Stark shift of isobutyronitrile at 50 kV/cm

Treat isobutyronitrile (SMILES CC(C)C#N) as a rigid rotor with principal axes a, b and c, ignoring nuclear spin and any torsion or inversion (whose tunnelling can average away a component of a real dipole). Its calculated dipole (B3LYP/def2-SVPD) is 4.09 D along the a axis and 0.7 D along the c axis. With no angular momentum about the field, a state is a function of the field's direction n = (x, y, z) in the frame (a, b, c). In GHz, with its rounded rotational constants, a coupling of 0.5034 per D·kV/cm and L = −i n×∇ on the unit sphere,

H = 7.88 L_x² + 3.93 L_y² + 2.87 L_z² − 103x − 18z.

Bound its lowest eigenvalue E, and how well 50 kV/cm orients the dipole. All claims are about this model, not about experiment.

Bounds, including derived ones and any figure marked "at least", are rounded outwards (lower ones down, upper ones up), and the field term's minimum is rounded down. Gaps and percentages come from the printed bounds.

The field term alone gives E ≥ −104.561. To use the kinetic energy, take Barta's bound E ≥ min Hψ/ψ with ψ = exp(k·n). The linear part of this local energy is (6.8k_x − 103)x + (11.81k_z − 18)z, when k_y = 0, and the rest is −7.88(n×k)_x² − 3.93(n×k)_y² − 2.87(n×k)_z². Cancelling the linear part, with k ≈ (15.1, 0, 1.52), proves E ≥ −911, worse than before. The better choice k = (3.38, 0, 0.507) has

Hψ/ψ ≈ −80.016x − 12.012z − 1.01x² + 13.469xz − 34.814y² − 44.898z².

Add 45.92(x² + y² + z² − 1), which is zero, and complete the squares:

44.91(x + 0.15z − 0.8909)² + 11.11y² + 0.01217(z − 0.5386)² − 81.565.

Done in exact fractions, this gives E ≥ −81.57.

From above, k = (3.85, 0, 0.57) has |⟨n⟩| = coth 2|k| − 1/(2|k|) = 0.8715306, with |k| = 3.891966, and energy (0.8715306/3.891966)(3.4·3.85² + 5.905·0.57² − 103·3.85 − 18·0.57). Hence E ≤ −79.382.

For a convergent ladder, keep the spherical harmonics up to J, and within the rest replace the field term by its minimum, about −104.561. That lowers H and leaves only shell J + 1 coupled; higher shells lie above 2.87(J + 2)(J + 3) − 104.561. At J = 0 the coupled levels solve E = −103²/[3(−97.8 − E)] − 18²/[3(−92.8 − E)], the rest of shell 1 lies at −93.8, and the bound is the least of all these.

J | lower | Ritz (upper) | gap/|E| | time
0 | −127 | 0 | 160% | 5 ms
1 | −116 | −56 | 76% | 4 ms
2 | −100 | −73 | 34% | 7 ms
3 | −83.8 | −78.2 | 7.0% | 7 ms
4 | −79.71 | −79.28 | 0.54% | 7 ms
5 | −79.455 | −79.429 | 0.033% | 10 ms
6 | −79.4430 | −79.4417 | 0.0016% | 10 ms
7 | −79.442478 | −79.442442 | 4.5×10⁻⁵% | 10 ms
8 | −79.442467 | −79.442465 | 2.5×10⁻⁶% | 20 ms

So the exponentials miss E by 2.7% from below and 0.076% from above, and the ladder passes them at J = 4 and J = 5. Second-order perturbation theory, −(103²/6.8 + 18²/11.81)/3 = −529, is too low by at least 440. Harmonic libration about the field, with quanta 25.12 and 28.67, gives half their sum less 104.561, or −77.67, too high by at least 1.7. Taken alone, the dipole along a gives [−78.302, −78.301] and the dipole along c gives [−6.6450, −6.6449]; their sum is too low by at least 5.5.

E is concave in the field, and its slope against the relative field is −√(103² + 18²)⟨cos⟩, for the angle between dipole and field. At 49.5 and 50.5 kV/cm it is at least −78.53183 and −80.35379, against at most −79.44246 midway. So (−78.53183 + 79.44246)/0.01 ≤ √(103² + 18²)⟨cos⟩ ≤ (−79.44246 + 80.35379)/0.01, and for isobutyronitrile ⟨cos⟩ lies in [0.87090, 0.87158]. The last Ritz state has ⟨n⟩ = (0.862, 0, 0.126), uncertified, for a dipole along (0.985, 0, 0.172). The next eigenvalue of this H, 6.8 above E without a field, lies in [−50.01574, −50.01571] by the last row's matrices, which is 29.4267 to 29.4268 above it.

Gaps and ratios use the printed bounds unless stated. Intermediate decimals and uncertified values are each rounded from full precision, but the libration estimate uses the printed ones. The comparisons with E use the table's best bounds, which are tighter than the worked exponentials'.